Beyond T2 with three-electron density matrices: isoxazole (C₃H₃NO), (8e, 7o)

The model geometry is planar Cs, with these bond lengths in Å: C1–C2 1.41; C1–C3 1.36; C2–N 1.30; N–O 1.35; C3–O 1.33; C1–H1 1.07; C2–H2 1.07; C3–H3 1.07. Angles: C3–C1–C2 103°, N–C2–C1 111°, H1–C1–C2 128°, H2–C2–C1 129°, H3–C3–C1 133°. H is the Coulomb Hamiltonian of 8 electrons in the 7 natural orbitals of a ¹A′ CASSCF/cc-pVDZ solution, with 14 inner orbitals (14 a′) kept full. This finite model is defined by its integrals in double precision, and its lower bounds say nothing about the continuum.

Orbitals (Cs labels; main atomic weights):
1 (a″): π(N–O, C3–O); O 2p 83%, C3 2p 9%
2 (a′): σ(C1–H1); H1 1s 43%, C1 2p 39%
3 (a″): π(C–C); C1 2p 45%, C2 2p 31%
4 (a″): π(C2–N, C1–C3); N 2p 46%, C3 2p 25%
5 (a″): π*(C–N, N–O, C–O); N 2p 33%, C3 2p 27%, C2 2p 23%
6 (a″): π*(C–C); C1 2p 41%, C2 2p 27%, C3 2p 23%
7 (a′): σ*(C1–H1); H1 1s 55%, C1 2p 23%

The determinant Φ with occupations |2222000⟩ lies at −244.6057 hartree. E is H's lowest singlet eigenvalue, in millihartree (mEh) from there, and −E will be called the correlation energy. How much of the gap that the two-electron conditions leave do the four three-electron conditions close, and which of them matter?

Energy bounds are rounded outwards (lower ones down, upper ones up). The gaps and percentages that follow come from the printed numbers.

⟨H⟩ is linear in the one- and two-electron density matrices (the moments), so its minimum under conditions that every state obeys is a lower bound, here certified in interval arithmetic. The minimizing moments are called the optimum. With annihilators a, occupations n = a†a and their total N, ⟨B†B⟩ ≥ 0 for any linear combination B of monomials aa (D), a†a† (Q) or a†a (G). For aaa (T1) or a†aa (T2), the three-electron terms cancel in ⟨B†B + BB†⟩ ≥ 0. The moments are spin-invariant, and obey the sum rules ⟨X(N − 8)⟩ = ⟨XS_z⟩ = 0 for X = 1 or a†a.

Full CI (260 ¹A′ functions) gives a state Ψ with the leading weights |2222000⟩ 0.917, |2220200⟩ 0.028, |2211110⟩ 0.022, |2202020⟩ 0.0085, |2022002⟩ 0.0069, |2220020⟩ 0.0034. Ψ proves E ≤ −76.0561 and is numerically exact, so a lower bound's gap to that is its own slack. With two-electron moments alone:
conditions | E ≥ | gap | gap over −E | seconds
DQG | −82.52 | 6.4639 | 8.5% | 0.1
DQG+T1 | −77.281 | 1.2249 | 1.6% | 0.2
DQG+T1+T2 | −76.1502 | 0.0941 | 0.12% | 1.6

T1 and T2 each ask only that a sum of two squares be positive. With three-electron moments as further unknowns, each square can be held positive alone: ⟨B†B⟩ ≥ 0 for B of type aaa (D3) and a†a†a† (Q3), which add up to T1, and a†aa (E3) and a†a†a (F3), which add up to T2. The sum rules, now also with X = a†a†aa, tie the 56 electron triples to the 28 pairs. The unknowns grow from 365 to 3,903, and the new conditions are matrices of these sizes, by spatial symmetry.
operators | a′ | a″
D3, Q3, spin 1/2 | 52 | 60
D3, Q3, spin 3/2 | 20 | 15
E3, F3, spin 1/2 | 158 | 185
E3, F3, spin 3/2 | 72 | 75

Each line below adds some of them to DQG+T1+T2. An eigenvalue is the least value of a condition's mean square over B with coefficients of norm 1, and the last column has those below −10⁻⁵ of the conditions left out, at the optimum found. That optimum is uncertified. Its three-electron moments do not enter ⟨H⟩ and need not be unique, so one violated inequality can sometimes be mended at no cost, even where the whole condition cannot.
added | E ≥ | gap over −E | share of the DQG+T1+T2 gap closed | seconds | eigenvalues
D3 and Q3 | −76.1489 | 0.12% | 1.4% | 69 | E3 −0.0012, F3 −0.0012
E3 | −76.0965 | 0.053% | 57% | 112 | Q3 −0.00051, F3 −0.00082
F3 | −76.0637 | 0.010% | 92% | 131 | D3 −0.00025, E3 −0.00032
E3 and F3 | −76.0586 | 0.0033% | 97% | 85 | –
all four | −76.0583 | 0.0029% | 98% | 156 | –

With D3 and Q3, the optimum violates F3, for example on orbitals 2 [σ(C1–H1)], 4 [π(C2–N, C1–C3)] and 7 [σ*(C1–H1)]. Take B₁ = a†₄↑a†₇↑a₂↓ and B₂ = a†₂↑a†₄↑a₇↓.
rounded mean of | Ψ | optimum
B₁†B₁ = n₂↓(1−n₄↑)(1−n₇↑) = n₂↓ − n₂↓n₄↑ − n₂↓n₇↑ + n₂↓n₄↑n₇↑ | 0.04612 | 0.04602
B₂†B₂ = (1−n₂↑)(1−n₄↑)n₇↓ | 0.00037 | 0.00016
B₁†B₂ = (1−n₄↑)a†₂↑a†₂↓a₇↓a₇↑ | −0.00408 | −0.00408
In the last column the cross term's size exceeds the Cauchy–Schwarz limit √(0.04602×0.00016) = 0.00271. For B = B₁ + 8B₂, ⟨B†B⟩ = 0.04602 + 64×0.00016 − 16×0.00408 = −0.00902, against 0.00452 in Ψ. T2 lets this pass, because the optimum's ⟨BB†⟩ is about 59, which makes up for it. Imposing this 2×2 block alone gains next to nothing.

With E3, the optimum violates F3, for example on orbitals 1 [π(N–O, C3–O)], 2 [σ(C1–H1)] and 3 [π(C–C)]. Take B₁ = a†₁↑a†₃↑a₂↑ and B₂ = a†₁↑a†₂↓a₃↓.
rounded mean of | Ψ | optimum
B₁†B₁ = (1−n₁↑)n₂↑(1−n₃↑) = n₂↑ − n₁↑n₂↑ − n₂↑n₃↑ + n₁↑n₂↑n₃↑ | 0.00004 | 0.00004
B₂†B₂ = (1−n₁↑)(1−n₂↓)n₃↓ | 0.00003 | 0.00001
B₁†B₂ = (1−n₁↑)a†₂↑a†₂↓a₃↓a₃↑ | 0.00000 | 0.00016
In the last column the cross term's size exceeds the Cauchy–Schwarz limit √(0.00004×0.00001) = 0.00002. For B = B₁ − B₂, ⟨B†B⟩ = 0.00004 + 0.00001 − 2×0.00016 = −0.00027, against 0.00007 in Ψ. T2 lets this pass, because the optimum's ⟨BB†⟩ is about 0.031, which makes up for it. Imposing this 2×2 block alone gains next to nothing.

With F3, the optimum violates E3, for example on orbitals 1 [π(N–O, C3–O)], 2 [σ(C1–H1)], 3 [π(C–C)], 5 [π*(C–N, N–O, C–O)], 6 [π*(C–C)] and 7 [σ*(C1–H1)]. Take B₁ = a†₅↓a₂↓a₂↑, B₂ = a†₅↓a₇↓a₇↑, B₃ = a†₃↓a₆↓a₅↑ and B₄ = a†₁↑a₆↑a₅↑.
rounded mean of | Ψ | optimum
B₁†B₁ = n₂↑n₂↓(1−n₅↓) = n₂↑n₂↓ − n₂↑n₂↓n₅↓ | 0.942633 | 0.942620
B₂†B₂ = (1−n₅↓)n₇↑n₇↓ | 0.007157 | 0.007157
B₃†B₃ = (1−n₃↓)n₅↑n₆↓ | 0.003463 | 0.003462
B₄†B₄ = (1−n₁↑)n₅↑n₆↑ | 0.000453 | 0.000455
B₁†B₂ = (1−n₅↓)a†₂↑a†₂↓a₇↓a₇↑ | −0.081955 | −0.081985
B₁†B₃ = a†₂↑a†₂↓a₅↓a†₃↓a₆↓a₅↑ = a†₂↑a†₂↓a†₃↓a₆↓a₅↓a₅↑ | 0.000600 | 0.000572
B₁†B₄ = a†₂↑a†₂↓a₅↓a†₁↑a₆↑a₅↑ = a†₁↑a†₂↑a†₂↓a₆↑a₅↓a₅↑ | −0.000346 | −0.000332
B₂†B₃ = a†₇↑a†₇↓a₅↓a†₃↓a₆↓a₅↑ = a†₃↓a†₇↑a†₇↓a₆↓a₅↓a₅↑ | −0.000071 | 0.000143
B₂†B₄ = a†₇↑a†₇↓a₅↓a†₁↑a₆↑a₅↑ = a†₁↑a†₇↑a†₇↓a₆↑a₅↓a₅↑ | 0.000014 | −0.000058
B₃†B₄ = −n₅↑a†₁↑a†₆↓a₆↑a₃↓ | 0.000941 | 0.000941
For B = B₁ + 11B₂ − 2B₃ + 6B₄, the last column gives ⟨B†B⟩ = 0.942620 + 121×0.007157 + 4×0.003462 + 36×0.000455 − 22×0.081985 − 4×0.000572 − 12×0.000332 − 44×0.000143 − 132×0.000058 − 24×0.000941 = −0.007629, against 0.011616 in Ψ. T2 lets this pass, because the optimum's ⟨BB†⟩ is about 43, which makes up for it. Imposing this 4×4 block alone gains next to nothing.

The optima can be compared with Ψ. In this selection, n with no arrow counts both spins, and S is an orbital's spin.
rounded mean of | Ψ | all four | DQG+T1+T2 | DQG
n₁ | 1.994 | 1.994 | 1.994 | 1.991
n₂ | 1.982 | 1.982 | 1.982 | 1.980
n₃ | 1.947 | 1.947 | 1.947 | 1.941
n₄ | 1.906 | 1.906 | 1.906 | 1.902
n₅ | 0.096 | 0.096 | 0.096 | 0.101
n₆ | 0.057 | 0.057 | 0.057 | 0.064
n₇ | 0.017 | 0.017 | 0.018 | 0.020
a†₅↑a†₅↓a₄↓a₄↑ | −0.165 | −0.165 | −0.165 | −0.168
a†₆↑a†₆↓a₃↓a₃↑ | −0.094 | −0.094 | −0.094 | −0.105
a†₇↑a†₇↓a₂↓a₂↑ | −0.086 | −0.086 | −0.086 | −0.090
S₅·S₆ | −0.013 | −0.013 | −0.014 | −0.008
S₃·S₄ | −0.013 | −0.013 | −0.013 | −0.010

So −76.0583 ≤ E ≤ −76.0561. The three-electron conditions divide the gap by about 0.0941/0.0022 = 43, for 98 times the run time.